Temple's inequality for a quadratic-plus-quartic potential in two dimensions

(a) A particle in two dimensions has H = −∇² + V with V = r⁴/5 + 2r² (ħ²/2m = 1). E₀ is its lowest energy. Enclose E₀ from the mean and variance of H in simple states, with a proved bound on the next level.
(b) As in (a), with V = r⁴ + 2r².
(c) As in (a), with V = 2r⁴ + 2r².

Bounds are rounded outwards (lower ones down, upper ones up), and energy variances are rounded up. Gaps and percentages come from the rounded numbers as printed.

(a) The ground state has no node, so work among radial states. Here ∇²ψ = ψ″ + ψ′/r, with weight r.

Let E₁ be the next level in this sector. The harmonic potential V₀ = 9r²/4 has levels eₙ = (3/2)(4n + 2). Since
  V − V₀ + 1/8 = r⁴/5 − r²/4 + 1/8 = (1/5)(r² − 5/8)² + 3/64 ≥ 0
min–max gives E₁ ≥ 9 − 1/8 = 71/8.

If E₁ ≥ ρ, then (H − E₀)(H − ρ) ≥ 0, so a state of mean energy η < ρ and variance σ² gives Temple's bounds η − σ²/(ρ − η) ≤ E₀ ≤ η. Take ρ = 71/8.

For ψ = φ = e^(−4r²/5), (H − 16/5)ψ = (r⁴/5 − 14r²/25)φ. Averaging over the normalized φ², ⟨rⁿ⁺²⟩/⟨rⁿ⟩ = 5(n + 2)/16, so ⟨r²⟩ = 5/8, ⟨r⁴⟩ = 25/32, ⟨r⁶⟩ = 375/256 and ⟨r⁸⟩ = 1875/512. Then
  (ψ, (H − 16/5)ψ) = ⟨r⁴/5 − 14r²/25⟩ = 5/32 − 7/20 = −31/160
  ‖(H − 16/5)ψ‖² = ⟨r⁸/25 − 28r⁶/125 + 196r⁴/625⟩ = 75/512 − 21/64 + 49/200 = 811/12800
so η = 16/5 − 31/160 = 481/160 and σ² = 811/12800 − (31/160)² = 661/25600. Thus E₀ ≥ 481/160 − (661/25600)/(71/8 − 481/160) > 3.0018.

So 3.0018 ≤ E₀ ≤ 3.0063, a gap of 0.15% of the zero-point energy. Numerically (uncertified) E₀ ≈ 3.00423. On the same scale the lower bound misses it by 0.081%, and the upper by 0.069%. Weinstein's η − σ, which is first order in σ, gives only E₀ ≥ 2.8455 for this state.

(b) The harmonic potential V₀ = 4r² has levels eₙ = 2(4n + 2). Since
  V − V₀ + 1 = r⁴ − 2r² + 1 = (r² − 1)² ≥ 0
min–max gives E₁ ≥ 12 − 1 = 11.

Take ρ = 11.

For ψ = φ = e^(−r²), (H − 4)ψ = (r⁴ − 2r²)φ. Averaging over the normalized φ², ⟨rⁿ⁺²⟩/⟨rⁿ⟩ = (n + 2)/4, so ⟨r²⟩ = 1/2, ⟨r⁴⟩ = 1/2, ⟨r⁶⟩ = 3/4 and ⟨r⁸⟩ = 3/2. Then
  (ψ, (H − 4)ψ) = ⟨r⁴ − 2r²⟩ = 1/2 − 1 = −1/2
  ‖(H − 4)ψ‖² = ⟨r⁸ − 4r⁶ + 4r⁴⟩ = 3/2 − 3 + 2 = 1/2
so η = 4 − 1/2 = 7/2 and σ² = 1/2 − (1/2)² = 1/4. Thus E₀ ≥ 7/2 − (1/4)/(11 − 7/2) = 52/15 > 3.466.

So 3.466 ≤ E₀ ≤ 3.500, a gap of 0.97% of the zero-point energy. Numerically (uncertified) E₀ ≈ 3.4873. On the same scale the lower bound misses it by 0.61%, and the upper by 0.36%. Weinstein's η − σ, which is first order in σ, gives only E₀ ≥ 3.000 for this state.

(c) The harmonic potential V₀ = 25r²/4 has levels eₙ = (5/2)(4n + 2). Since
  V − V₀ + 7/3 = 2r⁴ − 17r²/4 + 7/3 = 2(r² − 17/16)² + 29/384 ≥ 0
min–max gives E₁ ≥ 15 − 7/3 = 38/3.

Take ρ = 38/3.

For ψ = φ = e^(−5r²/4), (H − 5)ψ = (2r⁴ − 17r²/4)φ. Averaging over the normalized φ², ⟨rⁿ⁺²⟩/⟨rⁿ⟩ = (n + 2)/5, so ⟨r²⟩ = 2/5, ⟨r⁴⟩ = 8/25, ⟨r⁶⟩ = 48/125 and ⟨r⁸⟩ = 384/625. Then
  (ψ, (H − 5)ψ) = ⟨2r⁴ − 17r²/4⟩ = 16/25 − 17/10 = −53/50
  ‖(H − 5)ψ‖² = ⟨4r⁸ − 17r⁶ + 289r⁴/16⟩ = 1536/625 − 816/125 + 289/50 = 2137/1250
so η = 5 − 53/50 = 197/50 and σ² = 2137/1250 − (53/50)² = 293/500. Thus E₀ ≥ 197/50 − (293/500)/(38/3 − 197/50) > 3.8728.

For ψ = (1 + 5r²/6)φ with φ = e^(−5r²/3), (H − 4)ψ = (5r⁶/3 − 151r⁴/27 + 38r²/9 − 2/3)φ. Averaging over the normalized φ², ⟨rⁿ⁺²⟩/⟨rⁿ⟩ = 3(n + 2)/20, so ⟨r²⟩ = 3/10, ⟨r⁴⟩ = 9/50, ⟨r⁶⟩ = 81/500, ⟨r⁸⟩ = 243/1250, ⟨r¹⁰⟩ = 729/2500 and ⟨r¹²⟩ = 6561/12500. Then
  ‖ψ‖² = ⟨25r⁴/36 + 5r²/3 + 1⟩ = 1/8 + 1/2 + 1 = 13/8
  (ψ, (H − 4)ψ) = ⟨25r⁸/18 − 485r⁶/162 − 56r⁴/27 + 11r²/3 − 2/3⟩ = 27/100 − 97/200 − 28/75 + 11/10 − 2/3 = −31/200
  ‖(H − 4)ψ‖² = ⟨25r¹²/9 − 1510r¹⁰/81 + 33061r⁸/729 − 12016r⁶/243 + 2048r⁴/81 − 152r²/27 + 4/9⟩ = 729/500 − 1359/250 + 33061/3750 − 3004/375 + 1024/225 − 76/45 + 4/9 = 1007/7500
so η = 4 + (−31/200)/(13/8) = 1269/325 and σ² = (1007/7500)/(13/8) − (31/325)² < 0.0736. Thus E₀ ≥ 1269/325 − 0.0736/(38/3 − 1269/325) > 3.8962.

So 3.8962 ≤ E₀ ≤ 3.9047, a gap of 0.22% of the zero-point energy. Numerically (uncertified) E₀ ≈ 3.90225. On the same scale the lower bounds 3.8728 and 3.8962 miss it by 0.75% and 0.16%, and the upper bounds 3.9400 and 3.9047 by 0.97% and 0.063%. Weinstein's η − σ, which is first order in σ, gives only E₀ ≥ 3.6333 for the last state.